Bounds on the pair-binding energy of a 10-site piece of the triangular lattice in the attractive Hubbard model

The sites, with one orbital each, lie on a triangular grid:

   1   2   3
 4   5       6   7
   8   9      10

The 14 nearest-neighbour bonds are 1–2–3, 4–5, 6–7, 8–9, 1–4, 1–5, 2–5, 3–6, 4–8, 5–8, 5–9, 6–10 and 7–10. The Hamiltonian is H = −t Σ hᵢⱼ + Σ εᵢnᵢ + U Σ nᵢ↑nᵢ↓, where hᵢⱼ = Σσ (c†ᵢσ cⱼσ + h.c.) hops along a bond. Here t = −1 and U = −8, so energies are in units of |t|. The site energy εᵢ is −2 on site 8, and 0 elsewhere.

E(N) is the lowest energy of this finite lattice model with N electrons and any spin. We bound Δ = E(12) + E(10) − 2E(11).

Bounds are rounded outwards (lower ones down, upper ones up). Differences and percentages come from the printed numbers.

The one-electron levels are −2.8325, −1.9899, −1.4804, −1.1616, −1, −0.2435, 0.4336, 1.0188, 2.1914 and 3.0641, so 11 free electrons leave an open shell, with one in the orbital at −0.2435. Site by site, the frontier orbital is (0.18, 0.41, −0.42, −0.59, 0.14, −0.30, 0.25, −0.17, 0.14, 0.25) at −0.2435.

energy | N = 10 | N = 11 | N = 12 | second difference
free electrons | −16.9288 | −17.1723 | −17.4158 | 0.0000
least interaction energy | −40 | −40 | −48 | −8
best determinant found (upper bounds) | −46.758 | −48.389 | −54.875 | −4.855
Lanczos vector (upper bounds) | −47.838 | −49.727 | −55.963 | −4.347

The Lanczos vectors have spins 0, 1/2 and 0. To prove Δ < 0, a lower bound on E(11) must exceed the mean of its neighbours' upper bounds, −51.9005. For each N we minimize ⟨H⟩ over moments for which ⟨A†B⟩ is a positive semidefinite matrix and ⟨A†(Σnᵢ − N)⟩ = 0, averaging over the symmetry (7↔10), and verify the dual solution in interval arithmetic. For N = 11 every multiplet has a member with total Sᶻ = ½, so that is fixed too. Rung 0 draws A and B from 1, cᵢσ, nᵢ, nᵢ↑nᵢ↓, cᵢ↑cᵢ↓ and the spins Sᵢ, and each later rung adds a family, all together with adjoints, spin-rotated images and i ↔ j.

rung | added | most moments | seconds | E(10) ≥ | E(11) ≥ | E(12) ≥ | Δ ≥ | Δ ≤
0 | – | 505 | 0.3 | −56.929 | −57.173 | −65.416 | −22.891 | 10.545
1 | nᵢ↓cᵢ↑ on the 10 sites | 725 | 0.4 | −48.913 | −51.298 | −56.946 | −6.405 | −1.205
2 | c†ⱼ↓cᵢ↑cᵢ↓ on the 14 bonds | 1918 | 3.8 | −48.564 | −50.801 | −56.716 | −5.826 | −2.199
3 | nᵢcⱼ↑ on the 14 bonds | 3779 | 20 | −48.015 | −50.299 | −56.145 | −4.706 | −3.203

Rung 1 is the first to prove Δ < 0, so no chemical potential makes N = 11 the ground state. Moving one electron between two separate copies that hold 11 each lowers their total energy by 3.203 to 4.706. Rung 3 shows that the determinants' −4.855 is too low. The last brackets on the three energies are 0.177, 0.572 and 0.182 wide, which makes that on Δ 1.503 wide, or 35% of the trial states' |Δ|.

Rung 2 gives these bounds when it is told less about the sector. With only the mean number fixed, it admits an equal mixture of 10 and 12 electrons, so no list of operators could prove Δ < 0.

rung 2 with | E(10) ≥ | E(11) ≥ | E(12) ≥ | Δ ≥ | Δ ≤
no condition on Sᶻ | −48.564 | −52.728 | −56.716 | −5.826 | 1.655
only ⟨Σnᵢ⟩ = N | −48.567 | −52.733 | −56.725 | −5.838 | 1.665

These are some of the last rung's uncertified moments, with the symmetry-averaged trial states' in brackets.

moment | N = 10 | N = 11 | N = 12
⟨n₁⟩ | 1.242 (1.307) | 1.303 (1.520) | 1.345 (1.345)
⟨n₂⟩ | 0.830 (0.722) | 0.990 (1.033) | 1.094 (1.114)
⟨n₃⟩ | 0.672 (0.519) | 0.808 (0.642) | 0.937 (0.929)
⟨n₄⟩ | 0.524 (0.401) | 0.817 (0.546) | 1.060 (1.029)
⟨n₅⟩ | 1.330 (1.407) | 1.288 (1.397) | 1.294 (1.334)
⟨n₆⟩ | 1.100 (1.227) | 1.102 (1.280) | 1.248 (1.301)
⟨n₇⟩ | 1.050 (1.132) | 1.198 (1.230) | 1.285 (1.317)
Σ⟨nᵢ↑nᵢ↓⟩ | 4.568 (4.575) | 4.687 (4.647) | 5.530 (5.543)

Around other electron numbers, rung 2 gives:

N | E(N) ≥ | E(N) ≤ | Δ ≥ | trial Δ | Δ ≤
7 | −33.700 | −32.601 | – | – | –
8 | −39.957 | −39.355 | 2.560 | 4.840 | 6.044
9 | −42.450 | −41.269 | −5.983 | −4.655 | −2.293
10 | −48.564 | −47.838 | 2.425 | 4.680 | 6.132
11 | −50.801 | −49.727 | −5.826 | −4.347 | −2.199
12 | −56.716 | −55.963 | 2.385 | 4.558 | 6.064
13 | −58.740 | −57.641 | −5.716 | −4.391 | −2.193
14 | −64.282 | −63.710 | 2.424 | 4.425 | 5.569
15 | −66.256 | −65.354 | – | – | –